Delsarte–Yudin and Cohn–Woo three-point bounds for 38 axes on ℝP⁴ with the softened repulsion 1/(r² + 0.6)

N = 38 undirected axes in ℝ⁵ act as classical particles. Two at an angle θ have the distance r = sin θ. The energy E sums 1/(r² + 0.6) over all 703 pairs, and E₀ is its minimum.

Bounds are rounded outwards (lower ones down, upper ones up). The percentages that pairs and triples leave or close come from the printed bounds, and shares of the slack are rounded so that they add up.

With t = cos²θ, a pair has f(t) = 1/(1.6 − t). The zonal polynomials of ℝP⁴ are P₁ = (5t − 1)/4, P₂ = (21t² − 14t + 1)/8, P₃ = (429t³ − 495t² + 135t − 5)/64, P₄ = (2431t⁴ − 4004t³ + 2002t² − 308t + 7)/128, … By the addition theorem, each structure factor S_k = 1 + (1/19) Σ_pairs P_k(t) is a sum of squares. For h = Σ c_k P_k,
E = 722 c₀ − 19 h(1) + Σ_pairs (f − h) + 19 Σ_(k≥1) c_k S_k,
so E₀ ≥ 722 c₀ − 19 h(1) if h ≤ f and c₁, c₂, … ≥ 0.

Where should h touch f? The uniform moments are ⟨t^j⟩ = 1/5, 3/35, 1/21, 1/33, … If S₁ to S_m vanished, a particle's 37 partners would have Σ t^j = 38⟨t^j⟩ − 1 = 33/5, 79/35, 17/21, 5/33, … up to j = m. Rule m, the Gauss or Radau quadrature for these sums, puts w partners at each root t of a polynomial. As f's derivatives are nonnegative, its Hermite interpolant there is an h ≤ f. Each has c_k ≥ 0, and proves E₀ ≥ 19 Σ w f. The last column is the rule's own 1 + Σ w P_(m+1)(t), which no real configuration can make negative. All entries are calculated from the unrounded t and w.
m | polynomial | t (w) | f(t) | lower bound | S_(m+1)
1 | 185t − 33 | 0.178 (37) | 0.7034 | 494.50 | −2.8
2 | t(231t − 79) | 0 (17.7), 0.342 (19.3) | 0.6250, 0.7949 | 501.675 | −0.25
3 | 483t² − 182t + 3 | 0.017 (19.58), 0.360 (17.42) | 0.6318, 0.8061 | 501.856 | 2.6
At m = 4, the rule has a root outside (0, 1). Rule 3 has S₅ = 0.49, S₆ = 0.30, S₇ = 1.8, S₈ = 0.84, S₉ = 0.86, and nothing negative up to k = 16, so by duality those degrees add nothing.

For an explicit h of degree 3, round the nodes to 0.02, 0.02, 0.36, 0.36 (doubled where h is tangent). Calculated unrounded and shown to 6 decimals, f's divided differences are
order 0: 0.632911, 0.632911, 0.806452, 0.806452
order 1: 0.400577, 0.510412, 0.650364
order 2: 0.323046, 0.411623
order 3: 0.260521
h = 0.632911 + 0.400577(t − 0.02) + 0.323046(t − 0.02)² + 0.260521(t − 0.02)²(t − 0.36)
= 0.624992 + 0.391511t + 0.218837t² + 0.260521t³
= 0.734457 + 0.524657 P₁ + 0.197881 P₂ + 0.038866 P₃.
Here f − h = (t − 0.02)²(t − 0.36)² f⁽⁴⁾(ξ)/24 ≥ 0, h(1) = 1.495861 and E₀ ≥ 501.85.

Could real particles follow rule 3? Call its shells A, B. The polynomials ℓ_a = Σ ℓ_ak P_k that are 1 on shell a and 0 on the others are 0.4661 − 2.3374 P₁, 0.5339 + 2.3374 P₁. Sums of their products would be uniform averages, so a pair in shell c, at t, would carry 38 Σ ℓ_ak ℓ_bk P_k(t)/n_k − ℓ_a(1)δ_bc − ℓ_b(1)δ_ac triangles with the other sides a and b, where n_k = 1, 14 counts harmonics. The table uses the unrounded t and ℓ.
ab on c | Gram determinant (best signs) | count
AA on A | 0.953 | 8.612
AB on A | 0.627 | 9.972
BB on A | 0.358 | 7.444
AA on B | 0.627 | 11.214
AB on B | 0.358 | 8.37
BB on B | 0.353 | 8.046
The counts aren't all integers.

For three distinct particles x, y, z let u = x·y, v = x·z, p = y·z − uv and q = (1 − u²)(1 − v²). The zonal polynomials of the azimuths about x become Q₀ = 1, Q₁ = p, Q₂ = (4p² − q)/3, Q₃ = 2p³ − pq, Q₄ = (16p⁴ − 12p²q + q²)/5, Q₅ = (16p⁵ − 16p³q + 3pq²)/3, … Averaged over triples, for i, j of the parity of k, M_k[i, j] = 36⟨u^i v^j Q_k⟩ + ⟨u^(i+j) (1 − u²)^k⟩ is positive semidefinite, by the same addition theorem, and the Gram determinant requires q ≥ p². A semidefinite program adds this up to total degree D, and interval arithmetic verifies its bound.
D | moments | nearest shells t (w) with w > 0.06, uncertified | lower bound | seconds
12 | 33 | 0.02 (19.5), 0.36 (17.4) | no gain | 0.2
16 | 63 | 0.002 (6.7), 0.03 (12.8), 0.23 (0.4), 0.36 (17.1) | 501.859 | 0.8
20 | 107 | 0.004 (10.7), 0.04 (9.2), 0.36 (17.1) | 501.875 | 3.7
24 | 168 | 0.01 (15.6), 0.09 (4.7), 0.36 (16.7) | 501.883 | 28
At D = 20 the partners aren't all resolved into sharp shells. Each t is a group's mean, and the rms spread about the means is 0.02.

The best of 1000 numerical descents has, numerically, 4 kinds of site (16 + 12 + 6 + 4), with t from 0 to 0.578. Its verified energy gives 501.883 ≤ E₀ ≤ 501.989. Random positions average 517.82, so the correlation energy (the amount that the upper bound saves) is 15.83. Pairs alone leave 0.84% of the correlation energy. Triples close 0% of that at D = 12, 2.3% at D = 16, 14.3% at D = 20 and 20.3% at D = 24, leaving 0.67%.

At D = 20 the gain over pairs (uncertified) falls to 91% without q ≥ p², 39% without M₁, 44% without M₂, 50% without M₃, 67% without M₄ and 93% without M₅. It stays above 95% without M₀. These tests don't cover the other constraints. At D = 24, S₁ to S₅ are 0, 0, 0.029, 2.6, 0.41 in the relaxed optimum (where 0 means under 10⁻⁴) and 1.3×10⁻⁶, 0.0076, 0.11, 2.5, 0.49 in the trial. On the trial, the certificate's slack comes from penalized triangles (30%), M₄ (17%), M₂ (14%), M₃ (12%), M₆ (7%) and smaller terms (20%).